Building Bazley's bound for ¹A₁′, ³E₁′ and ¹E₁′ in two electrons on six charges 1/2 (centred pentagon, R = 3 bohr)

Two electrons move in the continuum around fixed point charges: X(2), X(3), X(4), X(5) and X(6) go round a regular pentagon, at a distance R from X(1) at its centre, where R = 3. In atomic units Ĥ = h₁ + h₂ + 1/r₁₂, with h = −∇²/2 − (1/2)/r_X(1) − (1/2)/r_X(2) − (1/2)/r_X(3) − (1/2)/r_X(4) − (1/2)/r_X(5) − (1/2)/r_X(6). Energies omit the Coulomb energy among the centres, 5·(1/4)/3 + 5·(1/4)/3.527 + 5·(1/4)/5.706 ≈ 0.990. The point group is D5h, with X(1) at (0, 0, 0) and X(2) at (3.00, 0, 0) and the others placed by symmetry. In each of the sectors ¹A₁′ (totally symmetric), ³E₁′ (transforming like x) and ¹E₁′, the levels are E₀ ≤ E₁ ≤ …, with each multiplet counted once. Which configurations carry the lower bound on E₀?

Bounds are rounded outwards (lower ones down, upper ones up). Gaps and percentages come from the printed numbers.

The states of h below −0.211 are counted by the eigenvalues above 1 of its Birman–Schwinger kernel. Expanding that in 1224 Sturmians, with a bound on the rest, shows that eigenvalue number 29 is at most 0.968, so there are only 28: 5×a₁′ + 4×e₁′ + 3×a₂″ + 3×e₂′ + 2×e₁″ + e₂″. Gaussian orbitals |i⟩ approximate those, and 2×e₂′ + 2×a₁′ + e₁″ + e₁′ more, marked °, allow for correlation. Bounds on their residuals prove h ≥ Σ eᵢ|i⟩⟨i| − 0.211(1 − P), where P projects on all 38. These are the main ones used below, with their radius about the centre of charge, their mean inverse distance from each kind of centre (which shows where they sit) and their e:

orbital | √⟨r²⟩ | ⟨1/r_X(1)⟩ | ⟨1/r_X(2)⟩ | e
1a₁′ | 2.40 | 0.63 | 0.34 | −0.9322
1e₁′ | 3.36 | 0.36 | 0.34 | −0.7125
1a₂″ | 3.67 | 0.34 | 0.25 | −0.5559
2a₁′ | 4.17 | 0.46 | 0.28 | −0.5314
1e₂′ | 4.1 | 0.28 | 0.31 | −0.5178
1e₁″ | 5.0 | 0.24 | 0.22 | −0.3993
3a₁′ | 5.1 | 0.23 | 0.21 | −0.3937
2e₁′ | 6.4 | 0.21 | 0.19 | −0.3586
4a₁′ | 7.8 | 0.23 | 0.17 | −0.2989
4e₁′ | 11 | 0.14 | 0.12 | −0.2184
5e₁′° | 6.2 | 0.38 | 0.28 | −0.1095

Without repulsion a configuration has its bare energy, the sum of its e. A state with an electron outside P is only known to lie above −0.9322 − 0.211 = −1.1432, a ceiling on every bound from these orbitals. Bazley's projection restores part of the repulsion: by Cauchy–Schwarz, 1/r₁₂ is at least the operator that is (Q r₁₂ Q)⁻¹ on a set Q of configurations and 0 elsewhere, so that replacement lowers every level. A bound is set either by an eigenvalue of the matrix inside Q or by something left outside. Q starts from the lowest configuration. Each later step adds the lowest one outside if that holds the bound down, and otherwise the one that gains most at that step. The first few give a certificate: with their bare energies D on a diagonal and a rounded matrix M ≥ Q r₁₂ Q, completing squares in D + M⁻¹ − x leaves as many negative ones as there are eigenvalues below x. That is done with the exact M⁻¹ and shown rounded, without terms under 0.0005, and rounding M and x can leave it a little below the table's row for the same configurations. The conclusions use each table's last row, and not these short certificates.

¹A₁′ has 7·8/2 (a₁′⊗a₁′) + 5·6/2 (e₁′⊗e₁′) + 3·4/2 (a₂″⊗a₂″) + 5·6/2 (e₂′⊗e₂′) + 3·4/2 (e₁″⊗e₁″) + 1·2/2 (e₂″⊗e₂″) = 71 configurations. From above, 128 correlated Gaussians give −1.5187, which leaves 0.3457 to recover from bare (1a₁′)².

added to Q | its bare energy | bound set by | E₀ ≥ | recovered
(1a₁′)² | −0.9322 − 0.9322 = −1.8644 | Q's matrix | −1.5415 | 93.4%
(1e₁′)² | −0.7125 − 0.7125 = −1.4250 | Q's matrix | −1.5363 | 94.9%
1a₁′ 2a₁′ | −0.9322 − 0.5314 = −1.4636 | Q's matrix | −1.5319 | 96.2%
(1a₂″)² | −0.5559 − 0.5559 = −1.1118 | Q's matrix | −1.5306 | 96.6%
1e₁′ 2e₁′ | −0.7125 − 0.3586 = −1.0711 | Q's matrix | −1.5298 | 96.8%
(2a₁′)² | −0.5314 − 0.5314 = −1.0628 | Q's matrix | −1.5294 | 96.9%
1a₁′ 4a₁′ | −0.9322 − 0.2989 = −1.2311 | Q's matrix | −1.5289 | 97.0%
all 71 |  | Q's matrix | −1.5242 | 98.4%

For the first three, with x = −1.534:

rows of M | rows of M⁻¹, to four decimals | diagonal of D + M⁻¹ − x
3.11  −0.81  0.94 | 0.3554  0.0525  −0.0666 | 0.0250
−0.81  4.25  −0.97 | 0.0525  0.2560  0.0468 | 0.3650
0.94  −0.97  4.25 | −0.0666  0.0468  0.2607 | 0.3311

The quadratic form is about 0.365(v₂ + 0.144v₁ + 0.128v₃)² + 0.325(v₃ − 0.226v₁)² + 0.0009v₁². Outside Q nothing is below 1a₁′ 3a₁′ at −1.3259, so E₀ ≥ −1.534, against the table's −1.5319.

³E₁′ has 7·5 (a₁′⊗e₁′) + 5·5 (e₁′⊗e₂′) + 3·3 (a₂″⊗e₁″) + 5·4/2 (e₂′⊗e₂′) + 3·1 (e₁″⊗e₂″) = 82 configurations. From above, 128 correlated Gaussians give −1.4032, which leaves 0.2415 to recover from bare 1a₁′ 1e₁′.

added to Q | its bare energy | bound set by | E₀ ≥ | recovered
1a₁′ 1e₁′ | −0.9322 − 0.7125 = −1.6447 | Q's matrix | −1.4173 | 94.2%
1e₁′ 2a₁′ | −0.7125 − 0.5314 = −1.2439 | Q's matrix | −1.4127 | 96.1%
1e₁′ 1e₂′ | −0.7125 − 0.5178 = −1.2303 | Q's matrix | −1.4108 | 96.9%
1a₁′ 2e₁′ | −0.9322 − 0.3586 = −1.2908 | Q's matrix | −1.4094 | 97.4%
2a₁′ 2e₁′ | −0.5314 − 0.3586 = −0.8900 | Q's matrix | −1.4090 | 97.6%
1a₁′ 4e₁′ | −0.9322 − 0.2184 = −1.1506 | Q's matrix | −1.4087 | 97.7%
1a₁′ 5e₁′° | −0.9322 − 0.1095 = −1.0417 | Q's matrix | −1.4082 | 97.9%
all 82 |  | Q's matrix | −1.4053 | 99.1%

For the first three, with x = −1.413:

rows of M | rows of M⁻¹, to four decimals | diagonal of D + M⁻¹ − x
4.41  −0.99  −0.65 | 0.2400  0.0414  0.0269 | 0.0083
−0.99  5.38  0.55 | 0.0414  0.1952  −0.0162 | 0.3643
−0.65  0.55  4.95 | 0.0269  −0.0162  0.2074 | 0.3901

The quadratic form is about 0.390(v₃ + 0.069v₁ − 0.042v₂)² + 0.364(v₂ + 0.117v₁)² + 0.0015v₁². Outside Q nothing is below 1a₁′ 2e₁′ at −1.2908, so E₀ ≥ −1.413, against the table's −1.4108.

¹E₁′ has 7·5 (a₁′⊗e₁′) + 5·5 (e₁′⊗e₂′) + 3·3 (a₂″⊗e₁″) + 5·6/2 (e₂′⊗e₂′) + 3·1 (e₁″⊗e₂″) + 1·2/2 (e₂″⊗e₂″) = 88 configurations. From above, 128 correlated Gaussians give −1.3169, which leaves 0.3278 to recover from bare 1a₁′ 1e₁′.

added to Q | its bare energy | bound set by | E₀ ≥ | recovered
1a₁′ 1e₁′ | −0.9322 − 0.7125 = −1.6447 | Q's matrix | −1.3373 | 93.8%
1e₁′ 1e₂′ | −0.7125 − 0.5178 = −1.2303 | Q's matrix | −1.3327 | 95.2%
1a₁′ 2e₁′ | −0.9322 − 0.3586 = −1.2908 | Q's matrix | −1.3306 | 95.8%
1a₁′ 5e₁′° | −0.9322 − 0.1095 = −1.0417 | Q's matrix | −1.3294 | 96.2%
1a₁′ 4e₁′ | −0.9322 − 0.2184 = −1.1506 | Q's matrix | −1.3281 | 96.6%
1a₂″ 1e₁″ | −0.5559 − 0.3993 = −0.9552 | Q's matrix | −1.3270 | 96.9%
1e₁′ 3a₁′ | −0.7125 − 0.3937 = −1.1062 | Q's matrix | −1.3266 | 97.0%
all 88 |  | Q's matrix | −1.3228 | 98.2%

For the first three, with x = −1.332:

rows of M | rows of M⁻¹, to four decimals | diagonal of D + M⁻¹ − x
3.26  −0.83  −0.84 | 0.3311  0.0542  0.0410 | 0.0184
−0.83  4.84  0.30 | 0.0542  0.2161  −0.0030 | 0.3178
−0.84  0.30  6.39 | 0.0410  −0.0030  0.1620 | 0.2032

The quadratic form is about 0.318(v₂ + 0.171v₁ − 0.009v₃)² + 0.203(v₃ + 0.204v₁)² + 0.0007v₁². Outside Q nothing is below 1e₁′ 2a₁′ at −1.2439, so E₀ ≥ −1.332, against the table's −1.3306.

Taking out of the full Q every configuration with an orbital of one symmetry lowers the bounds by:

orbitals | ¹A₁′ | ³E₁′ | ¹E₁′
a₁′ | 0.3402 (to bare (1a₁′)²) | 0.2394 (to bare 1a₁′ 1e₁′) | 0.3219 (to bare 1a₁′ 1e₁′)
e₁′ | 0.0069 | 0.2394 (to bare 1a₁′ 1e₁′) | 0.3219 (to bare 1a₁′ 1e₁′)
e₂′ | 0.0005 | 0.0027 | 0.0061
a₂″ | 0.0017 | 0.0006 | 0.0019
e₁″ | 0.0003 | 0.0006 | 0.0019
e₂″ | under 0.0001 | under 0.0001 | under 0.0001

The full bounds took 47 s. In the vector that attains each (uncertified), the slack comes from the projected repulsion and from replacing h by e. Those two parts reach from the unrounded bound up to that vector's own true energy, and so need not add up to the gap to the Gaussians' upper bound. That gap is also given relative to the ionization energy (the ion's ground energy, from a separate trial function, less this level's upper bound: −0.932 + 1.518 = 0.586 for ¹A₁′, −0.932 + 1.403 = 0.471 for ³E₁′, −0.932 + 1.316 = 0.384 for ¹E₁′).

sector | leading weights | true − projected repulsion | ⟨h₁ + h₂⟩ − bare | gap
¹A₁′ | (1a₁′)² 0.890, 1a₁′ 2a₁′ 0.063, (1e₁′)² 0.039 | 0.2998 − 0.2925 = 0.0073 | 0.0007 | 0.0055 (0.94%)
³E₁′ | 1a₁′ 1e₁′ 0.962, 1e₁′ 2a₁′ 0.017, 1a₁′ 2e₁′ 0.0099 | 0.2257 − 0.2240 = 0.0017 | 0.0007 | 0.0021 (0.45%)
¹E₁′ | 1a₁′ 1e₁′ 0.893, 1a₁′ 2e₁′ 0.058, 1e₁′ 1e₂′ 0.036 | 0.2875 − 0.2794 = 0.0081 | 0.0010 | 0.0059 (1.5%)